A correlation in the three-state Potts antiferromagnet in a field on the stacked honeycomb lattice

The infinite stacked honeycomb lattice has sites A and B in each cell (x,y,z). The bonds are A–A(0,0,1), A–B, A–B(−1,0,0), A–B(0,−1,0), B–B(0,0,1) and their translates, where a bare letter means cell 0. Each site has a colour a, b or c. δᵢⱼ is 1 for equal colours, uᵢ is 1 for colour a, and both are otherwise 0. The Boltzmann weight has a factor (3/4)^δᵢⱼ for each bond and (3/4)^uᵢ for each site. Bound ⟨δᵢⱼ⟩ on sites A and B(0,−1,0), averaged over the lattice's symmetries, in any periodic Gibbs state.

Bounds are rounded outwards (lower ones down, upper ones up), and the gaps between them come from the printed numbers.

Averaging over lattice symmetries and exchanging b and c keeps a state Gibbs. In a Gibbs state any finite set of free sites has Boltzmann probabilities given its boundary (the Dobrushin–Lanford–Ruelle equations), but the boundary's distribution is unknown. So any quantity's average lies between its least and greatest conditional mean, and terms that average to zero by symmetry may be added to it first. The tables give these conditional means, with one boundary state for each distinct row of means, and in each ⟨X⟩ is the wanted average.

Let site 0 = A be free, with the boundary 1 = A(0,0,1), 2 = A(0,0,−1), 3 = B, 4 = B(−1,0,0), 5 = B(0,−1,0). Take X = (δ₀₃ + δ₀₄ + δ₀₅)/3, Y = u₀ and V = (u₁ + u₂)/2. By symmetry ⟨Y⟩ = ⟨V⟩.
boundary | odds a:b:c | X | Y | V | X − (1/31)(Y − V) | X + (1/35)(Y − V)
aaaaa | 729:4096:4096 | 0.0817 | 0.0817 | 1 | 0.111 | 0.055
aaaab | 243:768:1024 | 38/185 | 0.119 | 1 | 0.234 | 0.180
aaabb | 81:144:256 | 123/481 | 81/481 | 1 | 0.283 | 0.232
aaabc | 27:64:64 | 1/3 | 27/155 | 1 | 0.360 | 0.310
aabbb | 27:27:64 | 27/118 | 27/118 | 1 | 0.254 | 0.207
aabbc | 9:12:16 | 40/111 | 9/37 | 1 | 0.385 | 0.339
abaaa | 243:768:1024 | 0.1194 | 0.1194 | 1/2 | 0.132 | 0.109
abaab | 81:144:256 | 102/481 | 81/481 | 1/2 | 0.223 | 0.203
abaac | 27:64:64 | 118/465 | 27/155 | 1/2 | 0.264 | 0.244
ababb | 27:27:64 | 27/118 | 27/118 | 1/2 | 0.238 | 0.221
ababc | 9:12:16 | 1/3 | 9/37 | 1/2 | 0.342 | 0.326
abacc | 9:16:12 | 11/37 | 9/37 | 1/2 | 0.306 | 0.290
abbbb | 144:81:256 | 81/481 | 144/481 | 1/2 | 0.175 | 0.163
abbbc | 12:9:16 | 34/111 | 12/37 | 1/2 | 0.312 | 0.301
abbcc | 1:1:1 | 1/3 | 1/3 | 1/2 | 0.339 | 0.329
abccc | 12:16:9 | 9/37 | 12/37 | 1/2 | 0.249 | 0.238
bbaaa | 81:144:256 | 81/481 | 81/481 | 0 | 0.163 | 0.173
bbaab | 27:27:64 | 27/118 | 27/118 | 0 | 0.221 | 0.235
bbaac | 9:12:16 | 34/111 | 9/37 | 0 | 0.298 | 0.313
bbabb | 144:81:256 | 102/481 | 144/481 | 0 | 0.202 | 0.221
bbabc | 12:9:16 | 1/3 | 12/37 | 0 | 0.323 | 0.3426
bbacc | 1:1:1 | 1/3 | 1/3 | 0 | 0.323 | 12/35
bbbbb | 768:243:1024 | 243/2035 | 768/2035 | 0 | 123/1147 | 0.130
bbbbc | 64:27:64 | 118/465 | 64/155 | 0 | 0.240 | 0.266
bbbcc | 16:9:12 | 11/37 | 16/37 | 0 | 0.283 | 0.310
bbccc | 16:12:9 | 9/37 | 16/37 | 0 | 0.229 | 0.256
bcaaa | 27:64:64 | 27/155 | 27/155 | 0 | 0.169 | 0.179
bcaab | 9:12:16 | 10/37 | 9/37 | 0 | 0.262 | 0.277
bcabb | 12:9:16 | 10/37 | 12/37 | 0 | 0.260 | 0.280
bcbbb | 64:27:64 | 27/155 | 64/155 | 0 | 0.161 | 0.186
bcbbc | 16:9:12 | 10/37 | 16/37 | 0 | 0.256 | 0.283
X − (1/31)(Y − V) is least at bbbbb, so ⟨X⟩ ≥ 123/1147. X + (1/35)(Y − V) is greatest at bbacc, so ⟨X⟩ ≤ 12/35.

Using every such identity gives a linear program for the boundary states' probabilities. Each row below adds one set of free sites, which replaces any that it contains. Gaps are relative to |⟨δᵢⱼ⟩ − 1/3|, the distance from random states, which is 0.0608 at the last row's midpoint.
region added | unknowns | ⟨δᵢⱼ⟩ ≥ | ⟨δᵢⱼ⟩ ≤ | gap | time
each single site | 32 | 0.108 | 0.337 | 377% | 0.01 s
B(−1,0,0), A | 553 | 0.250 | 0.296 | 76% | 0.1 s
A, A(0,0,1) | 954 | 0.253 | 0.292 | 64% | 0.6 s

In row 1, the range is [0.081, 0.361] from one region and its own symmetries alone, [0.108, 0.337] with identities between single sites and the same with those between pairs. With the weight (3/4)^(δᵢⱼ) changed to w^(δᵢⱼ), row 1 gives [0.005, 0.336] at w = 2/5, [0.038, 0.337] at w = 3/5, [0.170, 0.338] at w = 5/6 and [0.241, 0.339] at w = 10/11.